Ranking 5 shapes of H₄³⁺

Shape I: Sites 1–4 are fixed on the z axis at 0, 1.4, 2.8 and 4.2.
Shape II: Sites 1–4 are fixed in the xy plane at (0,1), (1,0), (1,1) and (2,1), in units of 1.4.
Shape III: Sites 1–4 are fixed at (0,1,0), (1,0,0), (1,1,0) and (1,1,1), in units of 1.4.
Shape IV: Sites 1–4 are fixed at (0,1,0), (1,0,0), (1,2,0) and (2,2,1), in units of 1.4/√2.
Shape V: Sites 1–4 are fixed at (0,0,1), (0,2,1), (1,1,0) and (2,2,1), in units of 1.4/√3.
Each site holds a proton. An electron in ℝ³ has H = −½Δ − Σ Zᵢ/rᵢ in atomic units, Zᵢ being the 4 charges and rᵢ its distances to them. How do I, II, III, IV and V rank by the ground energy E, and by E + U with the nuclear repulsion U?

Bounds are rounded outwards (lower ones down, upper ones up). Differences and the percentage come from the printed bounds.

First, each one's point group, its repulsion, and the upper bound from an atomic orbital exp(−Zᵢrᵢ) on the best site:
I (D∞h): U = 3/1.4 + 2/2.8 + 1/4.2 is in [3.0952, 3.0953]. Site 2 feels the potential 2/1.4 + 1/2.8 ≈ 1.79, and gives E ≤ −2.07.
II (C₂v): U = 3/1.4 + 2/√3.92 + 1/2.8 is in [3.5101, 3.5102]. Site 3 feels the potential 3/1.4 ≈ 2.14, and gives E ≤ −2.33.
III (C₃v): U = 3/1.4 + 3/√3.92 is in [3.6580, 3.6581]. Site 3 is as in II.
IV (C₁): U = 3/1.4 + 1/√3.92 + 2/√5.88 is in [3.4727, 3.4728]. Site 3 feels the potential 2/1.4 + 1/1.98 ≈ 1.93, and gives E ≤ −2.19.
V (Cs): U = 3/1.4 + 2/√(7.84/3) + 1/√(15.68/3) is in [3.8174, 3.8175]. Site 3 is as in II.

By Lieb's monotonicity theorem, E can't fall if none of the 6 distances shrinks.
E(III) ≤ E(II): going from one to the other stretches R₁₄ from 1.98 to 2.8.
E(IV) ≤ E(I): sending IV's sites 1–4 to I's 2, 1, 3, 4 stretches R₁₄ from 2.42 to 2.8, R₂₃ from 1.98 to 2.8 and R₂₄ from 2.42 to 4.2.
E(V) ≤ E(II): going from one to the other stretches R₁₂ from 1.62 to 1.98, R₁₄ from 2.29 to 2.8 and R₂₄ from 1.62 to 1.98.

Write E = −k²/2. Relative to −½Δ + k²/2, each k/rᵢ has the eigenvalue 1/n on the nth shell of Sturmians (hydrogen orbitals with exponent k) about its site. Raising these to 1/(N+1) past shell N can only strengthen the attraction, and dropping them only weaken it, so finite matrices enclose E (Birman–Schwinger). The table has these enclosures, and how many of the 10 pairs they order.
N | I | II | III | IV | V | by E | by E+U | time
2 | [−2.57, −1.73] | [−2.73, −2.08] | [−2.79, −2.20] | [−2.70, −2.05] | [−2.86, −2.29] | 0 | 0 | 60 ms
4 | [−2.35, −2.21] | [−2.613, −2.561] | [−2.695, −2.654] | [−2.566, −2.507] | [−2.766, −2.724] | 9 | 8 | 70 ms
6 | [−2.322, −2.289] | [−2.603, −2.587] | [−2.685, −2.670] | [−2.554, −2.536] | [−2.757, −2.742] | 10 | 9 | 0.1 s
9 | [−2.3150, −2.3056] | [−2.5986, −2.5927] | [−2.6816, −2.6762] | [−2.5493, −2.5432] | [−2.7528, −2.7476] | 10 | 10 | 1.0 s

With the best bounds above, the differences in E are III − V in [0.066, 0.077], II − III in [0.077, 0.089], IV − II in [0.043, 0.056] and I − IV in [0.228, 0.244]. So V < III < II < IV < I. The widest enclosure is 2.2% of the least difference between V and I, 0.4326. The differences in E + U are II − I in [0.121, 0.138], IV − II in [0.005, 0.019], III − IV in [0.046, 0.059] and V − III in [0.082, 0.094]. So I < II < IV < III < V. II beats IV although its nuclei repel more.